Squares of differential operators for a quartic dispersion

(a) On the line, with p = −i d/dx, let H = p⁴ + p² + 3x⁴ − x². Enclose E₀, the infimum of ⟨H⟩.
(b) As in (a), with H = p⁴ + 2p² + 3x⁴ − x².

Bounds are rounded outwards (lower ones down, upper ones up). Gaps and percentages come from the rounded numbers as printed.

(a) H is real, so take ψ real. Products are reduced by parts: ∫fψψ′ = −½∫f′ψ², ∫fψ′ψ″ = −½∫f′ψ′² and ∫fψψ″ = ∫(½f″ψ² − fψ′²).

The squares
  ‖ψ″ + (1/2)ψ‖² = ⟨p⁴ − p² + 1/4⟩
  3‖x²ψ − (1/2)ψ‖² = ⟨3x⁴ − 3x² + 3/4⟩
  2‖ψ′ + xψ‖² = ⟨2p² + 2x² − 2⟩
add up to ⟨H − 1⟩, so E₀ ≥ 1.

Mixing xψ′ into the squares does better:
  ‖ψ″ + (43/25)x²ψ + (46/25)xψ′ + (4/5)ψ‖² = ⟨p⁴ − (34/625)px²p − (86/25)p² + (1849/625)x⁴ − (4214/625)x² + 326/125⟩
  (26/625)‖x²ψ + (11/13)xψ′ − (35/26)ψ‖² = ⟨(242/8125)px²p + (26/625)x⁴ − (136/625)x² + 399/3250⟩
  (8/325)‖xψ′ + (5/8)ψ‖² = ⟨(8/325)px²p − 3/520⟩
  (111/25)‖ψ′ + (128/111)xψ‖² = ⟨(111/25)p² + (16384/2775)x² − 128/25⟩
  (31/555)‖xψ‖² = ⟨(31/555)x²⟩
These add up to ⟨H − 479/200⟩, so E₀ ≥ 479/200 > 2.39.

The state e^(−2x²/3) has ⟨p⁴⟩ = 4/3, ⟨p²⟩ = 2/3, ⟨x⁴⟩ = 27/64 and ⟨x²⟩ = 3/8, so E₀ ≤ 4/3 + 2/3 + 81/64 − 3/8 = 185/64 < 2.90.

The state (1 + x²/3)e^(−5x²/6) has ⟨p⁴⟩ = 1475/1476, ⟨p²⟩ = 145/246, ⟨x⁴⟩ = 423/820 and ⟨x²⟩ = 35/82, so E₀ ≤ 1475/1476 + 145/246 + 1269/820 − 35/82 = 4999/1845 < 2.71.

So 2.39 ≤ E₀ ≤ 2.71, a gap of 12% of the height above the least value of H's Weyl symbol (2.73). Numerically (uncertified) E₀ ≈ 2.644. On the same scale the lower bounds 1.00 and 2.39 miss it by 60% and 9.3%, and the upper bounds 2.90 and 2.71 by 9.4% and 2.4%.

(b) The squares
  ‖ψ″ + (1/2)ψ‖² = ⟨p⁴ − p² + 1/4⟩
  3‖x²ψ − (2/3)ψ‖² = ⟨3x⁴ − 4x² + 4/3⟩
  3‖ψ′ + xψ‖² = ⟨3p² + 3x² − 3⟩
add up to ⟨H − 17/12⟩, so E₀ ≥ 17/12 > 1.416.

Mixing xψ′ into the squares does better:
  ‖ψ″ + (43/25)x²ψ + (46/25)xψ′ + (18/25)ψ‖² = ⟨p⁴ − (34/625)px²p − (82/25)p² + (1849/625)x⁴ − (4386/625)x² + 1646/625⟩
  (26/625)‖x²ψ + (11/13)xψ′ − (12/13)ψ‖² = ⟨(242/8125)px²p + (26/625)x⁴ − (114/625)x² + 552/8125⟩
  (8/325)‖xψ′ + (9/8)ψ‖² = ⟨(8/325)px²p + 9/2600⟩
  (132/25)‖ψ′ + (13/12)xψ‖² = ⟨(132/25)p² + (1859/300)x² − 143/25⟩
  (1/300)‖xψ‖² = ⟨(1/300)x²⟩
These add up to ⟨H − 603/200⟩, so E₀ ≥ 603/200 = 3.015.

The state e^(−x²/2) has ⟨p⁴⟩ = 3/4, ⟨p²⟩ = 1/2, ⟨x⁴⟩ = 3/4 and ⟨x²⟩ = 1/2, so E₀ ≤ 3/4 + 1 + 9/4 − 1/2 = 7/2 = 3.5.

The state (1 + x²/3)e^(−5x²/6) has ⟨p⁴⟩ = 1475/1476, ⟨p²⟩ = 145/246, ⟨x⁴⟩ = 423/820 and ⟨x²⟩ = 35/82, so E₀ ≤ 1475/1476 + 145/123 + 1269/820 − 35/82 = 12173/3690 < 3.299.

So 3.015 ≤ E₀ ≤ 3.299, a gap of 8.6% of the height above the least value of H's Weyl symbol (3.31). Numerically (uncertified) E₀ ≈ 3.2254. On the same scale the lower bounds 1.416 and 3.015 miss it by 55% and 6.4%, and the upper bounds 3.500 and 3.299 by 8.3% and 2.2%.